Energy bounds for the spin-1 Heisenberg chain with period-doubling bonds

An infinite chain has spins Sₙ of length 1 (ħ = 1). A bond of type A adds Sₙ·Sₙ₊₁ to H, and one of type B adds −0.5 Sₙ·Sₙ₊₁. The letters are those of the infinite word that A → AB, B → AA generates. Bound the ground-state energy per site, e.

Bounds are rounded outwards (lower ones down, upper ones up). Gaps come from the printed bounds.

The word begins ABAAABABABAAABAAABAAABAB. The letter counts transform by [[1, 2], [1, 0]], with leading eigenvalue 2, so A and B have frequencies 2/3 and 1/3. Counting longer words in the substituted ones gives theirs likewise. Share each term equally among the windows of three spins that hold it. H is the sum of the windows' operators, so e is at least the mean of their lowest levels.

bonds | frequency | operator | lowest level
AA | 1/3 | 0.5 S₁·S₂ + 0.5 S₂·S₃ | −1.5
AB | 1/3 | 0.5 S₁·S₂ − 0.25 S₂·S₃ | −1.1147
BA | 1/3 | −0.25 S₁·S₂ + 0.5 S₂·S₃ | −1.1147

So e ≥ −1.2432.

On four spins equal shares give −1.2446. Shares may depend on the word, if they still add up along the chain. These optimized and rounded ones do better:

bonds | frequency | operator | lowest level
AAA | 1/6 | 0.3 S₁·S₂ + 0.4 S₂·S₃ + 0.3 S₃·S₄ | −1.5170
AAB | 1/6 | 0.3 S₁·S₂ + 0.7 S₂·S₃ − 0.25 S₃·S₄ | −1.7403
ABA | 1/3 | 0 | 0
BAA | 1/6 | −0.25 S₁·S₂ + 0.7 S₂·S₃ + 0.3 S₃·S₄ | −1.7403
BAB | 1/6 | −0.25 S₁·S₂ + S₂·S₃ − 0.25 S₃·S₄ | −2.2294

So e ≥ −1.2045.

On five spins equal shares give −1.2080. These optimized and rounded ones do better:

bonds | frequency | operator | lowest level
AAAB | 1/6 | 0.25 S₁·S₂ + 0.45 S₂·S₃ + 0.6 S₃·S₄ − 0.2 S₄·S₅ | −2.10892
AABA | 1/6 | 0.05 S₁·S₂ + 0.1 S₂·S₃ − 0.05 S₃·S₄ + 0.05 S₄·S₅ | −0.35464
ABAA | 1/6 | 0.05 S₁·S₂ − 0.05 S₂·S₃ + 0.1 S₃·S₄ + 0.05 S₄·S₅ | −0.35464
ABAB | 1/6 | 0.05 S₁·S₂ − 0.15 S₂·S₃ + 0.45 S₃·S₄ − 0.1 S₄·S₅ | −1.08791
BAAA | 1/6 | −0.2 S₁·S₂ + 0.6 S₂·S₃ + 0.45 S₃·S₄ + 0.25 S₄·S₅ | −2.10892
BABA | 1/6 | −0.1 S₁·S₂ + 0.45 S₂·S₃ − 0.15 S₃·S₄ + 0.05 S₄·S₅ | −1.08791

So e ≥ −1.1839.

From above, cut the chain into blocks in symmetrized ground states, so that cut bonds average to zero. For example, open blocks have ground energies −2.000 for A, −0.500 for B, −4.646 for AAA, −3.414 for AAB, −4.140 for ABA and −2.646 for BAB. Optimized cuts give e ≤ −0.99999 for blocks of up to 2 spins, −1.119 for 4, −1.130 for 6, −1.140 for 8 and −1.141 for 10. With up to six, the main blocks are ABAAA (38% of the spins), AAABA (37%) and AAA (17%). After 10 substitutions A and B become blocks of 1024 and 1024 spins that tile the chain with the frequencies of A and B. On them, matrix-product states of bond dimension 16 have energies of at most −1189.44 and −1189.44, so the mean energy over the mean length gives e ≤ −1.161.

In the optimized lower bounds below, each window may pass to the next any operator on their common spins, which can beat the shares printed above. A gap is the distance to −1.161, as a fraction of |e| ≈ 1.161.

spins | words | equal shares | gap | optimized | gap | time
3 | 3 | −1.2432 | 7.1% | −1.2432 | 7.1% | 0.1 s
4 | 5 | −1.2446 | 7.2% | −1.204 | 3.7% | 0.5 s
5 | 6 | −1.2080 | 4.0% | −1.183 | 1.9% | 0.8 s
6 | 8 | −1.210 | 4.2% | −1.179 | 1.6% | 4 s

Hence −1.179 ≤ e ≤ −1.161. The lower bound comes from the optimized windows of six spins in this table, by a separate certificate that is not printed.